Contact forces on a line: energy bounds for AAABC with masses 1 : 6 : 4

Particles on a continuous line, at zero total momentum, have H = Σpᵢ²/2mᵢ − Σgᵢⱼ δ(xᵢ − xⱼ), with ħ = 1, masses m_A = 1, m_B = 6 and m_C = 4, and couplings g_AA = 3, g_AB = 3, g_AC = 3 and g_BC = 2. Like particles are bosons. Bound the bottom E of the spectrum of AAABC, and test its stability.

Bounds given as decimals are rounded outwards (lower ones down, upper ones up), and decimal values of ε down. Percentages come from the printed numbers.

Pairs. If the kinetic energy is shared out as Σaᵢⱼpᵢⱼ², with pᵢⱼ conjugate to xᵢ − xⱼ, each attractive pair contributes at least −g²/4a. With μ the reduced mass, the naive a = 1/(8μ) drops the pairs' overall motion, and Hall and Post's a = (mᵢ + mⱼ)/(2μΣm) does not. Their optimized version also mixes spectators' momenta into each pᵢⱼ (particles are numbered alphabetically). Percentages are gaps to the best upper bound, relative to its size.
The attractive pairs AA, AB, AC and BC get a = (1/4, 7/48, 5/32, 5/96) and E ≥ 3 × (−9) + 3 × (−108/7) + 3 × (−72/5) − 96/5 = −4749/35 (97%), or a = (2/13, 49/156, 25/104, 25/156) and E ≥ 3 × (−117/8) + 3 × (−351/49) + 3 × (−234/25) − 156/25 ≥ −99.69 (45%). With p₁₂ = (p₁ − p₂)/2, p₁₄ = (p₁ − p₄)/2 − (19/73)(p₂ + p₃) − (20/73)p₅, p₁₅ = (p₁ − p₅)/2 − (17/77)(p₂ + p₃) − (18/77)p₄ and p₄₅ = (p₄ − p₅)/2 + (2/37)(p₁ + p₂ + p₃), the shares can be a = (0.30436, 0.24441, 0.25109, 0.11747), rounded down, and E ≥ −85.20 (24%).

Orderings. Cut space into the orderings of the particles, and split each contact's g into shares y and y′ for the two orderings that meet there. In one ordering, give the particles numbers u that step up by y from left to right. Completing the squares |∂ᵢΨ + 2mᵢuᵢΨ|², with Σmu shifted to 0, absorbs those shares and leaves the energy ε = −2[Σmu² − (Σmu)²/Σm], so E ≥ min ε. One choice is y = g/2. Another is Barta's, 2mᵢuᵢ = −∂ᵢ ln ψ for ψ = exp(−Σκᵢⱼ|xᵢ − xⱼ|) with κ = μg, and then ε is ψ's local energy. Mirror images are counted together.
Here κ = 3/2 (AA), 18/7 (AB), 12/5 (AC) and 24/5 (BC).
ordering | ε for y = g/2 | 2mu from ψ | its ε
AAABC | −873/13 | −279/35, −174/35, −69/35, 102/35, 12 | −64.79
AAACB | −957/13 | −279/35, −174/35, −69/35, 12/5, 438/35 | −59.85
AABAC | −1125/13 | −279/35, −174/35, −78/35, 111/35, 12 | −67.58
AABCA | −551/13 | −279/35, −174/35, −78/35, 36/5, 279/35 | −82.80
AACAB | −1305/13 | −279/35, −174/35, −12/5, 99/35, 438/35 | −61.91
AACBA | −579/13 | −279/35, −174/35, −12/5, 258/35, 279/35 | −81.15
ABAAC | −1575/13 | −279/35, −258/35, 6/35, 111/35, 12 | −59.35
ABACA | −1035/13 | −279/35, −258/35, 6/35, 36/5, 279/35 | −74.57
ACAAB | −1710/13 | −279/35, −36/5, −6/35, 99/35, 438/35 | −55.32
BAAAC | −2385/13 | −438/35, −99/35, 6/35, 111/35, 12 | −40.10
Halving is limited by BAAAC, where u = (0, 3/2, 3, 9/2, 6) and E ≥ −2[351/2 − 33²/13] = −2385/13 (167%). Barta's choice is limited by AABCA, and gives E ≥ −82.80 (20%).

Best shares. Maximizing min ε, with y + y′ ≥ g at each contact, is a convex problem, whose solution is rounded here. The last column compares its multipliers with the orderings' probabilities in the best one-term trial state, each rounded so that they add up to 1.
ordering | y | ε | probability
AAABC | 1.5, 1.5, 1.444, 1.168 | −69.26 | 0.096 / 0.099
AAACB | 1.5, 1.5, 1.513, 0.832 | −69.26 | 0.084 / 0.092
AABAC | 1.5, 2.129, 1.556, 0.414 | −69.22 | 0.094 / 0.092
AABCA | 1.5, 2.091, 1.056, 2.586 | −69.26 | 0.184 / 0.158
AACAB | 1.5, 2.083, 1.487, 0.258 | −69.23 | 0.079 / 0.086
AACBA | 1.5, 2.047, 0.944, 2.742 | −69.24 | 0.176 / 0.158
ABAAC | 2.814, 0.871, 1.5, 0.387 | −69.25 | 0.066 / 0.075
ABACA | 2.773, 0.909, 0.953, 2.613 | −69.26 | 0.135 / 0.129
ACAAB | 2.654, 0.917, 1.5, 0.227 | −69.24 | 0.058 / 0.070
BAAAC | 0.186, 1.5, 1.5, 0.346 | −69.23 | 0.028 / 0.041
So E ≥ −69.26, and with six decimals in y, E ≥ −69.25 (0.67%, 0.09 s).

Upper bounds. The state exp(−Σ c × gap between neighbours) is continuous if each rate c depends only on the two groups that the gap separates, and an ordering then has weight Π1/c, as does its mirror image.
Barta's ψ has c = 279/35 (A|AABC), 438/35 (B|AAAC), 12 (C|AAAB), 453/35 (AA|ABC), 537/35 (AB|AAC), 531/35 (AC|AAB) and 522/35 (BC|AAA), and the weighted mean of its unrounded ε gives E ≤ −68.01. Rates (7.6, 14, 13, 13, 16, 16, 15) give −68.48, and a sum of six such terms gives −68.79 (5.4 s).

Result. The same method bounds the fragments, whose energies are the break-up thresholds. For the whole cluster, −69.25 ≤ E ≤ −68.79. The thresholds obey E(AABC) ≥ −37.49, E(AAAB) ≥ −30.72, E(AAAC) ≥ −29.34 and E(ABC) + E(AA) ≥ −19.01, and the rest are no lower than the last, so AAABC is stable by at least 31.